Driven Jaynes–Cummings model: bounds on ⟨σz⟩

A doublet (σz = ±1, σ₊ = σ₋† = |↑⟩⟨↓|) couples to an untruncated oscillator a. In units of a's quantum,
H = a†a + 0.5σz + 0.8(aσ₊ + a†σ₋) + 0.5(σ₊ + σ₋).
Enclose ⟨σz⟩ in the lowest of the states that H connects to |0,↓⟩ (no quanta).

Bounds are rounded outwards (lower ones down, upper ones up), and pivots are rounded down. Widths come from the printed numbers.

aσ₊ annihilates |0,↓⟩, and σ₊ and a†σ₋ alternately generate |0,↓⟩, |0,↑⟩, |1,↓⟩, |1,↑⟩, |2,↓⟩, …. In this chain d(n) = ⟨n|H|n⟩ and β(n) = ⟨n−1|H|n⟩², counting sites from 0.
|j,↓⟩: d(2j) = j − 0.5, β(2j) = 0.64j.
|j,↑⟩: d(2j+1) = j + 0.5, β(2j+1) = 0.25.
Thus d = −0.5, 0.5, 0.5, 1.5, 1.5, 2.5, 2.5, 3.5, … and β = 0, 0.25, 0.64, 0.25, 1.28, 0.25, 1.92, 0.25, ….

The lowest state is a trial state for H + εσz, whose lowest level therefore obeys E(ε) ≤ E(0) + ε⟨σz⟩. So E(0) is needed from above, and E(±ε) from below. The state ψ = (100, −64, 44, −12, 6, −1) has Σψ² = 16213 and Σdψ² = −5000 + 2048 + 968 + 216 + 54 + 2.5 = −1711.5, and the links subtract 2(6400√0.25 + 2816√0.64 + 528√0.25 + 72√1.28 + 6√0.25) ≥ 11602.5, so ⟨H⟩ ≤ (−1711.5 − 11602.5)/16213 ≤ −0.8211. Its own value of σz, (−10000 + 4096 − 1936 + 144 − 36 + 1)/16213 ≈ −0.477, is no bound.

For ε = 0.05, d(2j) = j − 0.55 and d(2j+1) = j + 0.55. For any weight q > 0, a link can lower the energy by at most qψ(n)² + (β/q)ψ(n−1)², by a completed square. So H ≥ diag R, with R(n) = d(n) − q(n) − β(n+1)/q(n+1) and q(0) = 0. The weights q(2j) = 0.8j and q(2j+1) = 0.8 give
R(2j) = j − 0.55 − 0.8j − 0.3125 = 0.2j − 0.8625,
R(2j+1) = j + 0.55 − 0.8 − 0.8 = j − 1.05.
Beyond site 5, R(n) ≥ R(6) = −0.2625 ≥ x = −0.8464, so there the pivots of H − x, eliminated inwards by p(n) = d(n) − x − β(n+1)/p(n+1), are at least q(n). From q(6) = 2.4, rounding down:
p(5): 3.3964 − 1.92/2.4 → 2.5964
p(4): 2.2964 − 0.25/2.5964 → 2.2001
p(3): 2.3964 − 1.28/2.2001 → 1.8146
p(2): 1.2964 − 0.25/1.8146 → 1.1586
p(1): 1.3964 − 0.64/1.1586 → 0.844
p(0): 0.2964 − 0.25/0.844 → 0.0001
All are positive, so E(0.05) ≥ −0.8464.

For ε = −0.05, d(2j) = j − 0.45 and d(2j+1) = j + 0.45. The same q gives R(2j) = 0.2j − 0.7625 and R(2j+1) = j − 1.15. Beyond site 5, R(n) ≥ R(6) = −0.1625 ≥ x = −0.7993, and from q(6) = 2.4:
p(5): 3.2493 − 1.92/2.4 → 2.4493
p(4): 2.3493 − 0.25/2.4493 → 2.2472
p(3): 2.2493 − 1.28/2.2472 → 1.6797
p(2): 1.3493 − 0.25/1.6797 → 1.2004
p(1): 1.2493 − 0.64/1.2004 → 0.7161
p(0): 0.3493 − 0.25/0.7161 → 0.0001
So E(−0.05) ≥ −0.7993.

Hence ⟨σz⟩ ≥ (−0.8464 + 0.8211)/0.05 = −0.506 and ⟨σz⟩ ≤ (−0.8211 + 0.7993)/0.05 = −0.436. With more digits in the energies:
last site kept | ε | lower | upper | width/range of σz
2 | ±0.1 | −0.90 | −0.01 | 0.45
2 | ±0.01 | −4.33 | 3.41 | 3.9
2 | ±0.001 | −39.1 | 38.2 | 39
5 | ±0.1 | −0.53 | −0.41 | 0.060
5 | ±0.01 | −0.484 | −0.460 | 0.012
5 | ±0.001 | −0.54 | −0.41 | 0.065
9 | ±0.1 | −0.53 | −0.41 | 0.060
9 | ±0.01 | −0.478 | −0.466 | 0.0060
9 | ±0.001 | −0.4724 | −0.4712 | 6.0e-4

The curvature −E″(0) ≈ 1.1 adds about 1.1|ε| to the width at small ε, while errors in the energies are divided by |ε|. From the row with last site 9 and ε = ±0.001, −0.4724 ≤ ⟨σz⟩ ≤ −0.4712.